Choosing N-representability conditions beyond P, Q and G: 6 electrons in 5 orbitals of dihydroxycarbene with its C–O3 bond stretched to 2.95 Å

Dihydroxycarbene (CH₂O₂, SMILES O[C]O, with its heavy atoms numbered from the left), with its C–O3 bond stretched from 1.29 to 2.95 Å. Bond lengths in Å: O1–C 1.29. We keep 6 electrons in 5 localized RHF/6-31G orbitals, and freeze the other 18. Filled in the mean field: 1 = σ(C–O3), 2 = p(O3), 3 = s(C). Empty: 4 = π*(O1–C), 5 = σ*(C–O3).

H = Σ h_pq E_pq + ½ Σ (pq|rs)(E_pq E_rs − δ_qr E_ps), where E_pq = a_p†a_q + b_p†b_q, and a and b annihilate up and down electrons. Our bounds are for this finite model, defined by these rounded integrals, with h_pq = h_qp, (pq|rs) = (qp|rs) = (rs|pq) and all others zero. All energies are in millihartree.
h11 = −2447, h22 = −2568, h33 = −2218, h44 = −1796, h55 = −2010, h13 = −49, h15 = 275, h24 = −26, h35 = −101
(11|11) = 542, (11|22) = 561, (11|33) = 262, (11|44) = 245, (11|55) = 345, (22|22) = 755, (22|33) = 181, (22|44) = 171, (22|55) = 288, (33|33) = 656, (33|44) = 550, (33|55) = 495, (44|44) = 576, (44|55) = 464, (55|55) = 486
(12|12) = 30, (13|13) = 20, (14|14) = 5, (15|15) = 142, (24|24) = 1, (25|25) = 8, (34|34) = 96, (35|35) = 82, (45|45) = 23
(11|13) = 10, (11|15) = −139, (11|24) = 11, (11|35) = 26, (22|13) = 8, (22|15) = −195, (22|24) = 20, (22|35) = 24, (33|13) = −9, (33|15) = 139, (33|24) = −9, (33|35) = −1, (44|13) = −1, (44|15) = 127, (44|24) = −10, (44|35) = 1, (55|13) = 1, (55|15) = 72, (55|24) = −3, (55|35) = 6
(12|25) = −15, (12|34) = −2, (12|45) = −1, (13|15) = −2, (13|35) = 39, (14|25) = −1, (14|34) = 2, (14|45) = 10, (15|24) = −10, (15|35) = −7, (23|34) = −3, (34|45) = 1

How cheaply can we bound the energy E of the lowest singlet to within 0.2? The variational 2-RDM (two-electron reduced density matrix) lower bound, or bootstrap, is a semidefinite program. Its unknowns are the one- and two-body moments (expectation values), and it minimizes ⟨H⟩ under conditions that the true state meets. The moments that it finds, the minimizer, need not be those of any state. They can be taken real, and averaged over spin rotations and the changes of orbitals' signs that leave H unchanged. We start with the sum rules ⟨N⟩ = 6, ⟨E_pq N⟩ = 6⟨E_pq⟩ and ⟨S²⟩ = 0, and with ⟨O†O⟩ ≥ 0 for every O that removes two electrons (the P condition), adds two (Q) or moves one (G). At each step we try further conditions, going on to larger ones, up to a limit, if none gains much. We shortlist them by their results, and from that list keep the cheapest that meets the target, or else the cheapest that gains at least half as much as the best.

For orbital 1, say, α1 = a1†a1, β1 = b1†b1, α1′ = 1 − α1, n1 = E11, m1 = 2 − n1, S1 is its spin, and z1 and s1 project on zero and single occupation. A configuration lists the number of electrons in each orbital. The upper bound comes from a truncated configuration-interaction (CI) trial state, here CI in the configurations 22200, 02202, 12201, 22020, 12102, 21210, 11211, 22002, 02022, 12021, 01212 and 21012, at −8672.511. Its main configurations, with their weights rounded down, are 22200 75.9%, 02202 11.4%, 12201 9.2%, 22020 1.3%, 12102 0.55%, 21210 0.37%. We build several such states with the help of full CI, which is affordable here, and pick one with a small error. Full CI also guides the search, by showing how much is left to gain. Numbers are computed in floating point unless they are called proved. Proved bounds are rounded outwards. Unproved energies and gains can be off by 1 in their last digit, as we round them so that they add up. Working uses the printed numbers, an expectation value given without working uses the unrounded moments, and a 0 may be a small number rounded.

Step 1. P, Q and G give −8673.844, which leaves a gap of 1.333. We show a few of the moments, rounded, in units of 10⁻⁴. We mostly pick ones that differ a lot from the trial state's, or that a test below depends on.
moment | meaning | trial state | minimizer
m2 | holes in p(O3) | 78 | 216
n4 | electrons in π*(O1–C) | 425 | 625
z3 | s(C) empty | 209 | 235
m3n4 | holes in s(C) times electrons in π*(O1–C) | 696 | 846
m3n5 | holes in s(C) times electrons in σ*(C–O3) | 370 | 522
S1·S3 | spin correlation of σ(C–O3) and s(C) | −41 | −81
E51 | an electron from σ(C–O3) to σ*(C–O3) | 2263 | 2121
Against the trial state, the minimizer changes the terms of H that move no electrons by +4.85. Among the others, it saves most on moving an electron from σ(C–O3) to σ*(C–O3) (−5.33), then a pair from s(C) to σ*(C–O3) (−2.27).

Erdahl's T1 condition is ⟨O†O + OO†⟩ ≥ 0 for any sum O of products of three annihilators. The three-body terms cancel. T2 is like T1, but for products of a creator followed by two annihilators. The negative eigenvalues of the whole T1 matrix, over spin orbitals, add up to −658 in those units, with most weight on products of the orbitals 345 (22%), 134 (15%), 115 (12%) and 155 (11%). Those of T2 add up to −3298, led by 5†34 (11%), 1†34 (10%), 3†35 (7%) and 3†13 (6%).

To find the numbered tests, we scan thousands of simple inequalities at the minimizer, and pick a few that it breaks, favouring short ones with a large estimated gain.

(1) The spin of s(C) can't pair fully with σ(C–O3) and p(O3) at once. They have spin j ≤ 1, and its product with a spin ½ is at least −(j + 1)/2. So S3·(S1 + S2) ≥ −s3.
⟨s3 + S1·S3 + S2·S3⟩ = 72 + (−81) + (−19) = −28, which is impossible. The trial state gives 13.8. Mixing in 28/41.8 ≈ 67% of the trial state would repair it, so alone it can close at most that much of the gap.

(2) This tests the amplitude for moving an electron from σ(C–O3) to σ*(C–O3) with the T1 operators u = b3a4a5, v = a1b3a4 and w = a1b4a5, writing (u,v) for ⟨u†v + vu†⟩.
(u,u) = ⟨β3α4α5 + β3′α4′α5′⟩ = ⟨½ m3 − ¼ m3n4 − ¼ m3n5 + ¼ n4n5 − ⅓ S3·S4 − ⅓ S3·S5 + ⅓ S4·S5⟩ = ½(542) − ¼(846) − ¼(522) + ¼(392) − ⅓(14) − ⅓(32) + ⅓(−53) = −6, which is already impossible
(v,v) = ⟨α1β3α4 + α1′β3′α4′⟩ = ⟨½ n4 + ¼ m1m3 − ¼ m1n4 − ¼ m3n4 − ⅓ S1·S3 + ⅓ S1·S4 − ⅓ S3·S4⟩ = ½(625) + ¼(309) − ¼(291) − ¼(846) − ⅓(−81) + ⅓(−16) − ⅓(14) = 122.5
(w,w) = ⟨α1β4α5 + α1′β4′α5′⟩ = ⟨½ m1 − ¼ m1n4 − ¼ m1n5 + ¼ n4n5 − ⅓ S1·S4 + ⅓ S1·S5 − ⅓ S4·S5⟩ = ½(3343) − ¼(291) − ¼(5729) + ¼(392) − ⅓(−16) + ⅓(−707) − ⅓(−53) ≈ 52
(u,v) = ⟨−a5†a1β3′ + a5†a1α4⟩ = ⟨−⅓ E51m3 + ⅙ E51n4 + ⅙ E53E31 − ⅙ E41E54⟩ = −⅓(71) + ⅙(−117) + ⅙(−81) − ⅙(155) = −82.5
(u,w) = ⟨−a4†b3†b4a1⟩ = ⟨−⅙ E31n4 − ⅓ E41E34⟩ = −⅙(27) − ⅓(61) ≈ −24.8
(v,w) = ⟨a5†b4†b3a4⟩ = ⟨⅙ E53n4 + ⅓ E43E54⟩ = ⅙(4) + ⅓(−28) ≈ −8.7
For O = 2u + v + w, (O,O) = 4(−6) + 122.5 + 52 + 4(−82.5) + 4(−24.8) + 2(−8.7) ≈ −296, which is impossible. The trial state gives 30.

(3) The spin of σ(C–O3) can couple to s(C) only while that holds one electron, and S1·S3 is −¾ in a singlet and ¼ in a triplet. So S1·S3 ≥ −¾ s3.
⟨¾ s3 + S1·S3⟩ = ¾(72) + (−81) = −27, which is impossible. The trial state gives 0.

T2′ extends T2 by letting each of its two squares add its own single annihilators, on any of the same orbitals, to O. Braces limit O to some orbitals. Three sets in braces give the orbitals for each of O's three factors. Doublet or quartet limits O to that spin.
A condition's cost is its number of Lagrange multipliers: one for an equation or inequality, and r(r + 1)/2 for each spin block with r rows, which makes 1000 for P, Q and G. Its least eigenvalue is that of its matrix at the current minimizer, in the moments' units, with a row for each distinct product of operators. Its gain is the rise in the bound when we add it and solve again.
To search for good orbitals for a type of condition, we estimate the gains of many choices, solve with up to three of the most promising, and list the best. Other candidates may just take the orbitals of a numbered test. In all we solve with 13 conditions, and list 9.
condition | cost | least eigenvalue | gain
(1) alone | 1 | – | 0.117
(3) alone | 1 | – | 0.164
quartet T2 on {1,3} | 3 | −18 | 0.166
T1 on {3}{4}{1,5} | 13 | −73 | 0.355
(3) for every choice of orbitals | 20 | – | 0.164
(1) for every choice of orbitals | 30 | – | 0.117
T1 on {4}{1,3}{1,5} | 34 | −85 | 0.486
T2 on {3,5}†{3}{1,5} | 46 | −75 | 0.367
T2′ on {3}†{3}{1,5} | 58 | −52 | 0.304
We keep T1 on {3}{4}{1,5}, and the gap falls to 0.978.

Step 2.
moment | meaning | trial state | minimizer
n4 | electrons in π*(O1–C) | 425 | 525
m3n4 | holes in s(C) times electrons in π*(O1–C) | 696 | 820
m3n5 | holes in s(C) times electrons in σ*(C–O3) | 370 | 473
n4n5 | electrons in π*(O1–C) times electrons in σ*(C–O3) | 165 | 334
E53² | a pair from s(C) to σ*(C–O3) | −1030 | −1288

The negative eigenvalues of T1 add up to −453, led by 155 (14%), 115 (14%), 344 (13%) and 134 (10%). Those of T2 add up to −2166, led by 5†34 (13%), 1†34 (12%), 3†15 (9%) and 4†15 (7%).

(4) This tests the amplitude for moving an electron from σ(C–O3) to σ*(C–O3) with the T1 operators u = b3a4a5, v = a1b3a4 and w = a1a4b5.
(u,u) = ⟨β3α4α5 + β3′α4′α5′⟩ = ⟨½ m3 − ¼ m3n4 − ¼ m3n5 + ¼ n4n5 − ⅓ S3·S4 − ⅓ S3·S5 + ⅓ S4·S5⟩ = 11
(v,v) = ⟨α1β3α4 + α1′β3′α4′⟩ = ⟨½ n4 + ¼ m1m3 − ¼ m1n4 − ¼ m3n4 − ⅓ S1·S3 + ⅓ S1·S4 − ⅓ S3·S4⟩ = 65
(w,w) = ⟨α1α4β5 + α1′α4′β5′⟩ = ⟨½ m1 − ¼ m1n4 − ¼ m1n5 + ¼ n4n5 + ⅓ S1·S4 − ⅓ S1·S5 − ⅓ S4·S5⟩ = 486
(u,v) = ⟨−a5†a1β3′ + a5†a1α4⟩ = ⟨−⅓ E51m3 + ⅙ E51n4 + ⅙ E53E31 − ⅙ E41E54⟩ = −26
(u,w) = ⟨−a5†b3†b5a1⟩ = ⟨−⅙ E31n5 − ⅓ E51E35⟩ = 3
(v,w) = ⟨b5†b3α1′ − b5†b3α4⟩ = ⟨⅓ E53m1 − ⅓ E53n4 − ⅙ E51E13 − ⅙ E43E54⟩ = 132
For O = 7u + 5v − w, (O,O) = 49(11) + 25(65) + 486 + 70(−26) − 14(3) − 10(132) = −532, which is impossible. The trial state gives 64.

We can ask that a few orbitals have a positive reduced density matrix, with only the electron numbers and spins that the other orbitals can complete. Its higher moments are new unknowns, shared with any other condition on those orbitals. A density matrix has a row for each allowed state. Higher moments are chosen to make the least eigenvalue as large as possible, even where kept conditions share them.
We solve with 19 conditions, and list 10.
condition | cost | least eigenvalue | gain
quartet T2 on {3,5} | 3 | −5.4 | 0.011
(4) with any coefficients | 6 | −7.6 | 0.095
T2 on {3}†{1}{3,5} | 13 | −16 | 0.082
T1 on {4}{1,3}{1,5} | 34 | −35 | 0.131
T1 on {1,3,5} | 37 | −40 | 0.112
T1 on {4}{3,5}{1,3,5} | 42 | −37 | 0.138
quartet T2 on {1,3,5} | 45 | −42 | 0.199
T2 on {3,5}†{1}{3,5} | 46 | −34 | 0.164
T2′ on {3}†{1}{3,5} | 58 | −16 | 0.082
density matrix of {1,3,5} | 91 | −5.6 | 0.348
We keep quartet T2 on {1,3,5}, and the gap falls to 0.779.

Step 3.
moment | meaning | trial state | minimizer
m2 | holes in p(O3) | 78 | 130
m1m3 | holes in σ(C–O3) times holes in s(C) | 173 | 100
m2m3 | holes in p(O3) times holes in s(C) | 3 | 84
m3n4 | holes in s(C) times electrons in π*(O1–C) | 696 | 789
E53² | a pair from s(C) to σ*(C–O3) | −1030 | −1216

The negative eigenvalues of T1 add up to −249, led by 344 (17%), 244 (12%), 135 (12%) and 155 (11%). Those of T2 add up to −1634, led by 5†34 (12%), 1†34 (10%), 3†25 (7%) and 4†15 (5%).

(5) This tests the amplitude for moving an electron from σ(C–O3) to σ*(C–O3) with the T1 operators u = b3a4a5, v = a1b3a4 and w = a1b1a4.
(u,u) = ⟨β3α4α5 + β3′α4′α5′⟩ = ⟨½ m3 − ¼ m3n4 − ¼ m3n5 + ¼ n4n5 − ⅓ S3·S4 − ⅓ S3·S5 + ⅓ S4·S5⟩ = 11
(v,v) = ⟨α1β3α4 + α1′β3′α4′⟩ = ⟨½ n4 + ¼ m1m3 − ¼ m1n4 − ¼ m3n4 − ⅓ S1·S3 + ⅓ S1·S4 − ⅓ S3·S4⟩ = 60
(w,w) = ⟨α1β1α4 + α1′β1′α4′⟩ = ⟨½ n4 + z1 − ½ m1n4⟩ = 1352
(u,v) = ⟨−a5†a1β3′ + a5†a1α4⟩ = ⟨−⅓ E51m3 + ⅙ E51n4 + ⅙ E53E31 − ⅙ E41E54⟩ = −24
(u,w) = ⟨a5†b3†b1a1⟩ = ⟨½ E31E51⟩ = 20
(v,w) = ⟨−b3†b1α1′ + b3†b1α4⟩ = ⟨−½ E31m1 + ⅓ E31n4 + ⅙ E41E34⟩ = −180
For O = 20u + 11v + w, (O,O) = 400(11) + 121(60) + 1352 + 440(−24) + 40(20) + 22(−180) = −708, which is impossible. The trial state gives 826.

A triangle inequality says that the probabilities of an occupation pattern on three spin orbitals and of its opposite have a nonnegative sum.
We solve with 12 conditions, and list 8.
condition | cost | least eigenvalue | gain
(5) with any coefficients | 6 | −1.5 | 0.021
T1 on {4}{1,3}{1,5} | 34 | −2.7 | 0.028
quartet T2 on {2,3,4} | 45 | −4.4 | 0.019
density matrix of {1,3,5} | 91 | −1.4 | 0.149
T2 on {1,3,5}†{4}{3,5} | 99 | −20 | 0.175
T1 on {1,4,5}{1,4,5}{3,4,5} | 163 | −19 | 0.097
T2′ on {1,2,3,5}†{3}{4} | 181 | −14 | 0.072
all triangle inequalities | 240 | 0.02 | 0.000
We keep the density matrix of {1,3,5}, and the gap falls to 0.630.

Step 4. The unit is now 10⁻⁵.
moment | meaning | trial state | minimizer
m2m3 | holes in p(O3) times holes in s(C) | 33 | 810
m3n4 | holes in s(C) times electrons in π*(O1–C) | 6958 | 7715
S2·S4 | spin correlation of p(O3) and π*(O1–C) | −587 | −935
E53² | a pair from s(C) to σ*(C–O3) | −10298 | −11982
E51n4 | an electron from σ(C–O3) to σ*(C–O3), times electrons in π*(O1–C) | 142 | −179
Against the trial state, the minimizer changes the terms of H that move no electrons by +0.29. Among the others, it saves most on moving a pair from s(C) to σ*(C–O3) (−1.38).

The negative eigenvalues of T1 add up to −1489, led by 344 (21%), 345 (13%), 244 (13%) and 134 (9%). Those of T2 add up to −12220, led by 5†34 (13%), 1†34 (11%), 3†25 (5%) and 4†15 (5%).

(6) This tests the amplitude for moving an electron from σ(C–O3) to σ*(C–O3) with the T1 operators u = a3b4a5, v = a1a3b4, w = b1a3a4 and x = a3b3a4.
(u,u) = ⟨α3β4α5 + α3′β4′α5′⟩ = ⟨½ m3 − ¼ m3n4 − ¼ m3n5 + ¼ n4n5 − ⅓ S3·S4 + ⅓ S3·S5 − ⅓ S4·S5⟩ = 126
(v,v) = ⟨α1α3β4 + α1′α3′β4′⟩ = ⟨½ n4 + ¼ m1m3 − ¼ m1n4 − ¼ m3n4 + ⅓ S1·S3 − ⅓ S1·S4 − ⅓ S3·S4⟩ = 330
(w,w) = ⟨β1α3α4 + β1′α3′α4′⟩ = ⟨½ n4 + ¼ m1m3 − ¼ m1n4 − ¼ m3n4 − ⅓ S1·S3 − ⅓ S1·S4 + ⅓ S3·S4⟩ = 619
(x,x) = ⟨α3β3α4 + α3′β3′α4′⟩ = ⟨½ n4 + z3 − ½ m3n4⟩ = 753
(u,v) = ⟨−a5†a1α3′ + a5†a1β4⟩ = ⟨−⅙ E51m3 + ⅓ E51n4 − ⅙ E53E31 + ⅙ E41E54⟩ = −202
(u,w) = ⟨−a5†b4†b1a4⟩ = ⟨−⅙ E51n4 − ⅓ E41E54⟩ = −4
(u,x) = ⟨a5†b4†b3a4⟩ = ⟨⅙ E53n4 + ⅓ E43E54⟩ = 100
(v,w) = ⟨−a1†b4†b1a4⟩ = ⟨⅔ S1·S4⟩ = 1
(v,x) = ⟨a4†b3†b4a1⟩ = ⟨⅙ E31n4 + ⅓ E41E34⟩ = 49
(w,x) = ⟨b3†b1α3′ − b3†b1α4⟩ = ⟨½ m3E31 − ⅓ E31n4 − ⅙ E41E34⟩ = 312
For O = 7u + 4v + w − x, (O,O) = 49(126) + 16(330) + 619 + 753 + 56(−202) + 14(−4) − 14(100) + 8(1) − 8(49) − 2(312) = −950, which is impossible. The trial state gives 859.

We solve with 16 conditions, and list 11.
condition | cost | least eigenvalue | gain
(6) with any coefficients | 10 | −19 | 0.010
T2 on {1,3,5}†{3}{4} | 27 | −68 | 0.026
quartet T2 on {2,3,4} | 45 | −55 | 0.022
T2′ on {1,3}†{3}{4} | 58 | −38 | 0.005
T2 on {1,3,5}†{4}{3,5} | 99 | −136 | 0.124
(6) for every choice of orbitals | 120 | – | 0.006
T1 on {1,3,5}{3,4,5}{3,4,5} | 163 | −125 | 0.110
T2 on {1,3,5}†{4}{1,3,5} | 216 | −166 | 0.143
T1 on {1,3,4,5} | 220 | −184 | 0.143
all triangle inequalities | 240 | −2.4 | 0.001
density matrices of {1,3,4}, {2,3,4} and {3,4,5} | 273 | −35 | 0.362
We keep the density matrices of {1,3,4}, {2,3,4} and {3,4,5}, and the gap falls to 0.268.

Step 5.
moment | meaning | trial state | minimizer
m2 | holes in p(O3) | 783 | 1219
n4 | electrons in π*(O1–C) | 4245 | 4712
S2·S4 | spin correlation of p(O3) and π*(O1–C) | −587 | −867
E51 | an electron from σ(C–O3) to σ*(C–O3) | 22633 | 22291
E53² | a pair from s(C) to σ*(C–O3) | −10298 | −10718

The negative eigenvalues of T1 add up to −310, led by 244 (26%), 345 (18%), 255 (10%) and 134 (10%). Those of T2 add up to −1888, led by 2†15 (7%), 3†24 (6%), 4†15 (6%) and 3†15 (5%).

We solve with 15 conditions, and list 9.
condition | cost | least eigenvalue | gain
T1 on {4}{3,5}{1,3,5} | 42 | −13 | 0.014
T2 on {1,2,3,4,5}†{3}{2,4} | 265 | −6.1 | 0.001
density matrices of {1,2,3}, {1,2,4} and {1,2,5} | 273 | −0.63 | 0.050
quartet T2 on {1,2,3,4} | 300 | −12 | 0.000
all of T1 | 875 | −89 | 0.045
T2 on {1,2,3,5}†{4,5}{2,3,5} | 1200 | −6.2 | 0.001
quartet T2 | 1275 | −74 | 0.015
T2 on {1,3,4,5} | 2380 | −19 | 0.008
T2′ on {1,3,4,5} | 2928 | −58 | 0.120
We keep T2′ on {1,3,4,5}, and the gap falls to 0.148.

These five additions cost 3350, and meet the target. Leaving out each addition in turn would lose 0.000, 0.000, 0.007, 0.012 and 0.120. So the density matrices of {1,3,4}, {2,3,4} and {3,4,5}, the costliest that the target can spare, could now be dropped, which would save 273 and leave a gap of 0.160. For comparison, P, Q and G would leave 0.524 with all of T1 at a cost of 875, or 0.101 with all of T2′ at a cost of 10455.

For the conditions that we kept, the Lagrange multipliers write H as a constant plus terms with nonnegative expectation values (a sum-of-squares certificate, too long to print). Rounding them and the trial state, checking in exact arithmetic and rounding the result outwards proves −8672.659 ≤ E ≤ −8672.510.
Evaluating the certificate in the trial state shows where the remaining gap is, rounded so as to add up: 0.013 in P, 0.034 in Q, 0.014 in G, 0.017 in the density matrix of {1,3,5}, 0.007 in the density matrices of {1,3,4}, {2,3,4} and {3,4,5} and 0.063 in T2′ on {1,3,4,5}. The other conditions have under 0.001 each. Full CI gives −8672.609, so 0.098 of the gap is the trial state's own error.